The hyperfine ground state of an organic triplet with 9 nuclei

A spin 1, S₁, has H = Σ A S₁·I (model values, MHz) with 2 × ¹H (I = 1/2, A = 12), 1 × ¹H (I = 1/2, A = 10), 2 × ¹H (I = 1/2, A = −1) and 4 × ¹H (I = 1/2, A = −3). Bound the lowest energy E₀.

Bounds are rounded outwards (lower ones down, upper ones up), term by term in the sums for δ. Errors come from the printed bounds.

E₀ is at least the sum of the minima of H's parts, and for spins a ≤ b a dot product lies between −a(b+1) and ab. Nucleus by nucleus, E₀ ≥ −2×12×(1/2)×(1 + 1) − 10×(1/2)×(1 + 1) − 2×1×1×(1/2) − 4×3×1×(1/2) = −41.

Call the groups' total spins S₂ to S₅. A star of bonds has no sign problem, so by Perron–Frobenius the ground state has each at its largest size, K = 2×1/2 = 1 for S₂, 1/2 for S₃, 2×1/2 = 1 for S₄ and 4×1/2 = 2 for S₅. Lieb–Mattis gives its total spin, S = |1 + 1/2 − 1 − 2 − 1| = 5/2. The collinear state gives E₀ ≤ −1×(12×1 + 10×1/2 + 1×1 + 3×2) = −24, and group by group E₀ ≥ −12×1×(1 + 1) − 10×(1/2)×(1 + 1) − 1×1×1 − 3×1×2 = −41.

Slice the couplings into nested layers, each with one coupling to a sum of spins S(…):
  2 S₁·S₂ ≥ −2×1×(1 + 1) = −4
  10 S₁·S(2,3) ≥ −10×1×(3/2 + 1) = −25
  −S₁·S₄ ≥ −1×1×1 = −1
  −3 S₁·S₅ ≥ −3×1×2 = −6
So E₀ ≥ −36.

The negative couplings give at least −7, and the positive ones can be treated better. Split S₁ into 2 spins 1/2, and minimize each alone. For spin 1/2 and A > 0 the ground state has every group up and the central spin down, mixed with single flip-flops. Its energy is −ΣAK/2 − δ, where the secular equation reads δ = Σ A²K/(2ΣAK + 2δ − A). Here 2ΣAK = 34 and A²K = 12²×1 = 144, 10²×1/2 = 50. The right side falls with δ, so upper and lower bounds alternate, starting from half the largest A:
  δ ≤ 6 gives δ ≥ 144/34 + 50/36 ≥ 4.235 + 1.388 = 5.623
  δ ≥ 5.623 gives δ ≤ 144/33.246 + 50/35.246 ≤ 4.332 + 1.419 = 5.751
  δ ≤ 5.751 gives δ ≥ 144/33.502 + 50/35.502 ≥ 4.2982 + 1.4083 = 5.7065
  δ ≥ 5.7065 gives δ ≤ 144/33.413 + 50/35.413 ≤ 4.3097 + 1.412 = 5.7217
So E₀ ≥ −7 − 2×(34/4 + 5.7217) = −35.4434.

From above, couple spins of sizes a and b to c (a ⊗ b → c), step by step. In a coupled state Sᵢ acts as gᵢS(X) (projection theorem), with g = 1 at first. Joining X to Y adds the energy G times the product S(X)·S(Y), where G = Σ A gᵢgⱼ over the bonds between them:
  Align S(2,3) to 3/2: g = 1/3 for spin 1/2 and 2/3 for spin 1.
  S₁ with S(2,3), 1 ⊗ 3/2 → 1/2: product (0.75 − 2 − 3.75)/2 = −2.5, G = 12×(2/3) + 10×(1/3) = 34/3, energy −85/3; g scales by (2 − 2.5)/0.75 = −2/3 and 5/3.
  S(1,2,3) with S₅, 1/2 ⊗ 2 → 3/2: product (3.75 − 0.75 − 6)/2 = −1.5, G = −3×(−2/3) = 2, energy −3; g scales by (0.75 − 1.5)/3.75 = −1/5 and 6/5.
  S(1,2,3,5) with S₄, 3/2 ⊗ 1 → 5/2: product (8.75 − 3.75 − 2)/2 = 1.5, G = −1×(2/15) = −2/15, energy −0.2.
So E₀ ≤ −85/3 − 3 − 0.2 = −473/15, with S = 5/2.

Diagonalizing 27 states certifies −32.886 ≤ E₀ ≤ −32.885 MHz. Measured from the upper end, and relative to the 8.885 that it gains below the collinear state, the errors are 91% for nuclei, 91% for groups, 35% for layers, 29% for δ and 15% for the coupled state. At total Sᶻ = 5/2, ⟨Sᶻ⟩ ≈ 0.512 for S₁, −0.541 for S₂, −0.288 for S₃, 0.988 for S₄ and 1.828 for S₅, which add up to it apart from rounding.